Lower bounds from smaller clusters, for d p d̄ p̄

Four point charges move in continuous three-dimensional space, with H = Σ pᵢ²/2mᵢ + Σᵢ<ⱼ qᵢqⱼ/rᵢⱼ and ħ = 1. Particles 1 to 4 are d, d̄, p, p̄, with charges +1, −1, +1, −1 and masses 17.75, 17.75, 8.88, 8.88 in muon masses, so that energies are in muonic hartree. Only Coulomb forces act, and nothing decays. E is the bottom of the spectrum, at zero total momentum. Labels such as 12 name groups of particles. Bound E by splitting H.

Bounds are rounded outwards (lower ones down, upper ones up), with the hydrogen molecules' inverse masses and each ν in the sums over pairs rounded down. Gaps, and percentages of them, come from the printed numbers.

If H is split into pieces, E is at least the sum of their ground energies. An attraction −g/r with kinetic energy νk²/2, where the momentum k is conjugate to the separation, has the ground energy −g²/(2ν). An isolated pair has ν = 1/mᵢ + 1/mⱼ:
attracting pairs | g | ν | energy alone
12 | 1 | 1/17.75 + 1/17.75 | −4.438
14, 23 | 1 | 1/17.75 + 1/8.88 | −2.959
34 | 1 | 1/8.88 + 1/8.88 | −2.22

Drop the repulsions (13, 24) and divide each particle's kinetic energy equally among its attractions. Rounded down, the pairs get ν₁₂ = 0.05633; ν₁₄ = ν₂₃ = 0.08447; ν₃₄ = 0.1126, so E ≥ −½[1/0.05633 + 2 × 1/0.08447 + 1/0.1126] ≥ −25.156. Better, particle 1 gives 0.75 to 12 and 0.25 to 14; 2 gives 0.75 to 12 and 0.25 to 23; 3 gives 0.62 to 23 and 0.38 to 34; 4 gives 0.62 to 14 and 0.38 to 34. Then ν₁₂ = 0.08450; ν₁₄ = ν₂₃ = 0.08390; ν₃₄ = 0.08558, and E ≥ −½[1/0.08450 + 2 × 1/0.08390 + 1/0.08558] ≥ −23.679.

At zero total momentum p₁ can be eliminated, and any combination Σcₙpₙ with cⱼ − cᵢ = 1 (and c₁ = 0) is conjugate to the separation of i and j. A semidefinite program picks
k₁₂ = p₂ + 0.61p₃ + 0.39p₄, ν₁₂ = 0.096
k₁₄ = 0.25p₂ + 0.42p₃ + p₄, ν₁₄ = 0.1216
k₂₃ = −0.25p₂ + 0.75p₃ + 0.18p₄, ν₂₃ = 0.1216
k₃₄ = −0.1p₂ − 0.55p₃ + 0.45p₄, ν₃₄ = 0.1382
To three decimals, Σνk² is 0.113p₂² + 0.167p₃² + 0.168p₄² + 0.112p₂·p₃ + 0.112p₂·p₄ + 0.112p₃·p₄, and twice the kinetic energy is 0.113p₂² + 0.169p₃² + 0.169p₄² + 0.113p₂·p₃ + 0.113p₂·p₄ + 0.113p₃·p₄. Unrounded, the latter minus the former is positive semidefinite. So E ≥ −½[1/0.096 + 2 × 1/0.1216 + 1/0.1382] ≥ −17.050.

A triple can also keep part of a repulsion. Each takes a positive part of the kinetic form, which fixes its three ν (rounded here, with their shares of the isolated values; the rest of each is spent in triples that lack that pair). Its energy is at least inf (hφ)/φ for its Hamiltonian h and any φ > 0 (Barta). Here log φ is a polynomial of 255 terms in compactified distances, and Bernstein expansions verify the infimum. With optimized shares:
124 (and likewise 123): potential −0.5/r₁₂ − 0.65/r₁₄ + 0.63/r₂₄, with ν₁₂ = 0.05594 (50%), ν₁₄ = 0.08949 (53%), ν₂₄ = 0.02111 (12%). Its pair 14 alone would have −2.361, and the triple is above −2.3764.
234 (and likewise 134): potential −0.35/r₂₃ − 0.5/r₃₄ + 0.37/r₂₄, with ν₂₃ = 0.07075 (42%), ν₃₄ = 0.10535 (47%), ν₂₄ = 0.00834 (4.9%). Its pair 34 alone would have −1.187, and the triple is above −1.2889.
So E ≥ −2 × 2.3764 − 2 × 1.2889 ≥ −7.331.

Alternatively, keep all six forces. At each distance R of its nuclei, a hydrogen molecule's electrons lie above the clamped curve W(R), which includes 1/R and is bounded below separately. Let −ε(s) be the resulting lower bound on the nuclear motion sk²/2 + W, so that ε(0) = 1.1746. Let 2 and 4 play the molecule's electrons, with an inverse mass of at least a = 0.05633, and keep only the relative motion of 1 and 3, whose inverse masses, rounded down, add up to ν = 0.16893. Scaling gives s = ν/a ≥ 2.9, and E ≥ −ε/a = −1.0118/0.05633 ≥ −17.963. Better, give a share θ of the whole potential to this molecule, with a = 0.05633, and the rest to a second, of opposite charges, in which 1 and 3 play the electrons, with inverse mass b = 0.05633. What is left lets the nuclei vibrate with s = (0.16893 − 2b)/a ≥ 0.99 and (0.16893 − 2a)/b ≥ 0.99. So E ≥ −1.0118θ²/a − 1.0118(1 − θ)²/b, whose maximum, near θ = 0.500, is at least −8.982. The value ε = 1.0118 isn't set by the well, but is all that is proved about W beyond R = 170.

From above, 200 correlated Gaussians give E ≤ −6.664, in ball arithmetic. Relative to that energy:
pieces | E ≥ | gap | seconds
pairs, equal shares | −25.156 | 277% | –
pairs, tuned shares | −23.679 | 255% | –
pairs, mixed momenta | −17.050 | 156% | 0.04
triples | −7.331 | 10% | 57
one hydrogen molecule | −17.963 | 170% | –
two hydrogen molecules | −8.982 | 35% | –
Thus −7.331 ≤ E ≤ −6.664, from the row for triples. Triples close 94% of the gap that pairs leave.

The rest is uncertified. The triples' own trial energies add up to −7.289, so up to about 6.3% of their gap comes from bounding them, and the rest from the splitting. With the repulsions dropped, the best triples would give about −16.5. In the Gaussian state the repulsion is 2.90 (13, 24), or 28% of the pairs' gap of 10.386. Each triple's mean in that state exceeds its bound. The last column is the loss, relative to |E|, of the best splitting without that triple and its copies.
triple | mean | excess, over all copies | loss without it
124 (×2) | −2.1937 | 0.3654 | 57%
234 (×2) | −1.1387 | 0.3004 | 32%

The relaxations' optimal ⟨1/r⟩, beside the Gaussian state's:
pairs | coupling | pairs' optimum | triples' optimum | Gaussians
12 | −1 | 10.4 | 7.0 | 8.53
13, 24 | +1 | dropped | 2.5 | 1.45
14, 23 | −1 | 8.22 | 4.3 | 1.69
34 | −1 | 7.24 | 4.0 | 4.33